Casimir bounds for Mn₇ as a vertex-sharing double cubane

Sites 1, 2, 3, 5, 6, 7 are Mn³⁺ (s = 2); site 4 is Mn²⁺ (s = 5/2). H = Σ J Sᵢ·Sⱼ over 12 bonds (model values, cm⁻¹):
J = 10 on 1–2, 1–3, 2–3, 5–6, 5–7, 6–7
J = 6 on 1–4, 2–4, 3–4, 4–5, 4–6, 4–7
Bound E₀, the lowest of its 93,750 energies, by splitting H into solvable pieces.

Bounds are rounded outwards (lower ones down, upper ones up). Gaps, the slack and its shares come from the printed numbers.

If H is a sum of pieces, E₀ is at least the sum of their lowest eigenvalues. S(A) sums the spins on the sites A, so S(A)² = Σ s(s+1) + 2Σ Sᵢ·Sⱼ. Two such spins of sizes a and b, coupled to c (written a ⊗ b → c), have S(A)·S(B) = [c(c+1) − a(a+1) − b(b+1)]/2. Images are under the 72 symmetries generated by (2 3), (6 7), (5 6), (1 2) and (1 5)(2 6)(3 7).

Minimizing each bond, E₀ ≥ −6×10×2×(2 + 1) − 6×6×2×(5/2 + 1) = −612. That would need S₄·S(1,2,3,5,6,7) = −6×7 = −42, below its minimum −32.5.

A star is a site with some of its neighbours. A linear program shares the couplings among stars:
  S₄·S(1,2,3,5,6,7) ≥ −(5/2)×(12 + 1) = −32.5
  5 S₁·S(2,3,4) ≥ −5×2×(13/2 + 1) = −75; likewise S₂·S(1,3,4), S₃·S(1,2,4), S₅·S(4,6,7), S₆·S(4,5,7) and S₇·S(4,5,6)
Pairs in several pieces get their full J: 2×5 = 10 on 1–2; 5 + 1 = 6 on 1–4 (and pairs equivalent by symmetry). So E₀ ≥ −32.5 − 6×75 = −482.5. No weights do better: ⟨Sᵢ·Sⱼ⟩ = −115/24 on 1–2, 1–3, 2–3, 5–6, 5–7, 6–7; −65/12 on 1–4, 2–4, 3–4, 4–5, 4–6, 4–7 obeys all such inequalities at this energy. But it makes S(1,2,3,4)² = 26.75 + 2×(−3×115/24 − 3×65/12) = −34.5, below its minimum 0.75.

Adding triangles and tetrahedra:
  3 S(1,2,3,4)² ≥ 3×(1/2)×(3/2) = 2.25; likewise S(4,5,6,7)²
  2 S(1,2,3)² ≥ 0; likewise S(5,6,7)²
Pairs in several pieces get their full J: 6 + 4 = 10 on 1–2 (and pairs equivalent by symmetry). Subtract the squares' s(s+1) terms, 30×6 + 6×8.75 = 232.5. So E₀ ≥ 2×2.25 − 232.5 = −228. Bicliques such as S(1,2)·S(3,4) gain nothing.

S(A)², S(B)² and S(A)·S(B) commute, so mixed pieces are solvable too, bonded or not:
  0.7 S₄·S(1,2,3,5,6,7) + 0.2 S(1,2,3,5,6,7)² is least at 5/2 ⊗ 4 → 3/2: 0.7×(−12.5) + 0.2×20 = −4.75
  −0.4 S(1,2,3)·S(5,6,7) + 0.175 S(1,2,3)² + 0.175 S(5,6,7)² is least at 0 ⊗ 0 → 0: −0.4×0 + 0.175×0 + 0.175×0 = 0
  5.3 S₄·S(1,2,3) + 4.625 S(1,2,3)² is least at 5/2 ⊗ 2 → 1/2: 5.3×(−7) + 4.625×6 = −9.35 [2 images]
Pairs in several pieces get their full J: 9.25 + 0.4 + 0.35 = 10 on 1–2; 5.3 + 0.7 = 6 on 1–4; 0.4 − 0.4 = 0 on 1–5 (and pairs equivalent by symmetry). Subtract the squares' s(s+1) terms, 30×6 = 180. So E₀ ≥ −4.75 − 2×9.35 − 180 = −203.45.

Any state's mean energy bounds E₀ from above. A collinear state with 2, 4, 5 down frustrates 1–3, 2–4, 4–5, 6–7 and gives −4×40 − 4×30 + 2×30 + 2×40 = −140. In a coupled state Sᵢ acts as gᵢS(A) (projection theorem), with g = 1 at first. Joining A to B adds the energy K times the product S(A)·S(B), where K = Σ J gᵢgⱼ over the bonds between them:
  S₂ with S₃, 2 ⊗ 2 → 1: product (2 − 6 − 6)/2 = −5, K = 10, energy −50; g scales by 1/2 and 1/2.
  S₁ with S(2,3), 2 ⊗ 1 → 1: product (2 − 6 − 2)/2 = −3, K = 2×10×(1/2) = 10, energy −30; g scales by (6 − 3)/2 = 3/2 and −1/2.
  S₅ with S₇, 2 ⊗ 2 → 1: product (2 − 6 − 6)/2 = −5, K = 10, energy −50; g scales by 1/2 and 1/2.
  S(5,7) with S₆, 1 ⊗ 2 → 1: product (2 − 2 − 6)/2 = −3, K = 2×10×(1/2) = 10, energy −30; g scales by (2 − 3)/2 = −1/2 and 3/2.
  S(1,2,3) with S(5,6,7), 1 ⊗ 1 → 2: product (6 − 2 − 2)/2 = 1, K = 0, energy 0; g scales by 1/2 and 1/2.
  S(1,2,3,5,6,7) with S₄, 2 ⊗ 5/2 → 1/2: product (0.75 − 6 − 8.75)/2 = −7, K = 2×6×(3/4) + 4×6×(−1/8) = 6, energy −42.
So E₀ ≤ −2×50 − 2×30 − 42 = −202, with S = 1/2.

method | certified E₀ | relative gap to −202.00
12 bonds | ≥ −612.00 | 203%
+ 81 stars | ≥ −482.50 | 139%
+ 10 triangles and tetrahedra | ≥ −228.00 | 13%
+ 6 bicliques | ≥ −228.00 | 13%
4 pieces as above | ≥ −203.45 | 0.72%
best mixed pieces found (<0.1 s) | ≥ −203.34 | 0.66%
SDP, ⟨O†O⟩ ≥ 0 for O linear in the spins (3 moments, <0.1 s) | ≥ −211.51 | 4.7%
SDP, O quadratic (19 moments, <0.1 s) | ≥ −204.38 | 1.2%
collinear | ≤ −140.00 | 31%
coupled | ≤ −202.00 | 0
matrix-product state (6 multiplets kept, S = 1/2, 0.5 s) | ≤ −201.9999 | <0.001%

Uncertified ⟨Sᵢ·Sⱼ⟩, averaged over images, in the matrix-product state (coupled state in brackets): −2.67 (−2.67) on 1–2, −1.17 (−1.17) on 1–4. The last split's slack, −202 + 203.45 = 1.45, divides among its pieces by how far their means in that state (from unrounded correlations) exceed their minima:
piece | mean | minimum | share with images
0.7 S₄·S(1,2,3,5,6,7) + 0.2 S(1,2,3,5,6,7)² | −3.7 | −4.75 | 72%
−0.4 S(1,2,3)·S(5,6,7) + 0.175 S(1,2,3)² + 0.175 S(5,6,7)² | 0.30 | 0 | 21%
5.3 S₄·S(1,2,3) + 4.625 S(1,2,3)² | −9.300 | −9.35 | 7%